A strict-correlation bound on the ground state of two electrons hopping on 9 sites in a row

A finite lattice model has two spin-polarized electrons, at most one per site. The sites are at A 0, B 1, C 2, D 3, E 4, F 5, G 6, H 7, J 8. The gate-screened pair energy 120(1/r − 1/√(r² + 36)) is rounded to w = 100, 41, 22, 13, 9, 6, 4, 3 at distances r = 1, 2, 3, 4, 5, 6, 7, 8. An attraction −w to J (−140 on the site itself) gives the rounded site energies v = A −3, B −4, C −6, D −9, E −13, F −22, G −41, H −100, J −140. With n_i counting the particles on site i, the Hamiltonian is Ĥ = T + Σ v_i n_i + W, where W is the total repulsion and T hops with amplitude −t = −30 along the bonds AB, BC, CD, DE, EF, FG, GH, HJ. E₀ is its lowest eigenvalue.

Bounds are rounded outwards (lower ones down, upper ones up). Gaps come from the printed numbers.

The pair energies are
    B   C   D   E   F   G   H   J
A 100  41  22  13   9   6   4   3
B     100  41  22  13   9   6   4
C         100  41  22  13   9   6
D             100  41  22  13   9
E                 100  41  22  13
F                     100  41  22
G                         100  41
H                             100

Upper bounds. Without hopping, a best configuration (list of occupied sites) is AJ, with repulsion 3 and site energy −143, so E₀ ≤ −140. A trial vector from diagonalizing 36 states gives E₀ ≤ −211.83, with ⟨n⟩ = A 0.05, B 0.15, C 0.24, D 0.25, E 0.19, F 0.10, G 0.04, H 0.22, J 0.77 (rounding makes them total 2.01). Gaps are relative to the 71.83 that hopping gains.

Lower bounds. For any potential u, Ĥ = (T + Σ (v_i + u_i) n_i) + (W − Σ u_i n_i). The first part describes free fermions, and is at least the sum of its lowest filled levels, which are rounded down here. The second is classical, and is at least its minimum over the 36 configurations.
1. Take u = 0. The filled levels sum to −158.05 − 98.74 = −256.79. The classical minimum is 3, at AJ. So E₀ ≥ −253.79 (gap 58%).
2. Take u = −v, which leaves bare hopping. The filled levels sum to −57.07 − 48.55 = −105.62. The classical minimum is 3 − 143 = −140, at AJ (tied with BJ, CJ, DJ, EJ, FJ, GJ and HJ). So E₀ ≥ −245.62 (gap 47%).
3. Take the mean field of the trial occupations, Σ_{j≠i} w_ij ⟨n_j⟩, rounded and shifted: u = (4, 16, 26, 32, 32, 34, 49, 63, 0). The filled levels sum to −148.53 − 50.34 = −198.87. The classical minimum is 13 − 95 = −82, at DH. So E₀ ≥ −280.87 (gap 96%).
4. Maximize over u, which is Kohn–Sham theory with the strictly correlated functional, and round: u = (0, 2, 5, 8, 12, 21, 40, 68, 65). The filled levels sum to −93.04 − 57.22 = −150.26. The classical minimum is 4 − 68 = −64, at AH (tied with BH, CH, CJ, DJ, EJ, FJ and GJ). So E₀ ≥ −214.26 (gap 3.4%).

Before u is rounded, mixtures of the free ground states and of the classical minima share one density, A 0.03, B 0.11, C 0.18, D 0.22, E 0.20, F 0.15, G 0.10, H 0.27, J 0.73 (uncertified; rounding makes them total 1.99). The determinant of the filled levels is itself a trial state, with energy at most −210.1. The gap of 2.43 has two sources: the trial vector lies 0.89 above step 4's sum of levels and 1.54 above its classical minimum. Eight of the vector's likeliest configurations are
configuration | repulsion W | Σu | W − Σu above its minimum | probability
DJ | 9 | 73 | 0 | 0.189
CJ | 6 | 70 | 0 | 0.176
EJ | 13 | 77 | 0 | 0.146
BJ | 4 | 67 | 1 | 0.110
FJ | 22 | 86 | 0 | 0.080
DH | 13 | 76 | 1 | 0.058
CH | 9 | 73 | 0 | 0.057
EH | 22 | 80 | 6 | 0.039

Changing the hopping, with u optimized anew and each gap relative to that hopping's gain:
t | E₀ ≥, with u = 0 | E₀ ≥, best u | E₀ ≤ | gap
2 | −237.1 | −143.8537 | −143.8380 | 0.41%
5 | −237.5 | −149.989 | −149.892 | 0.98%
20 | −244.1 | −186.48 | −185.02 | 3.2%
30 | −253.8 | −214.26 | −211.83 | 3.4%
50 | −291.0 | −272.85 | −270.12 | 2.1%
200 | −780.7 | −771.40 | −766.02 | 0.86%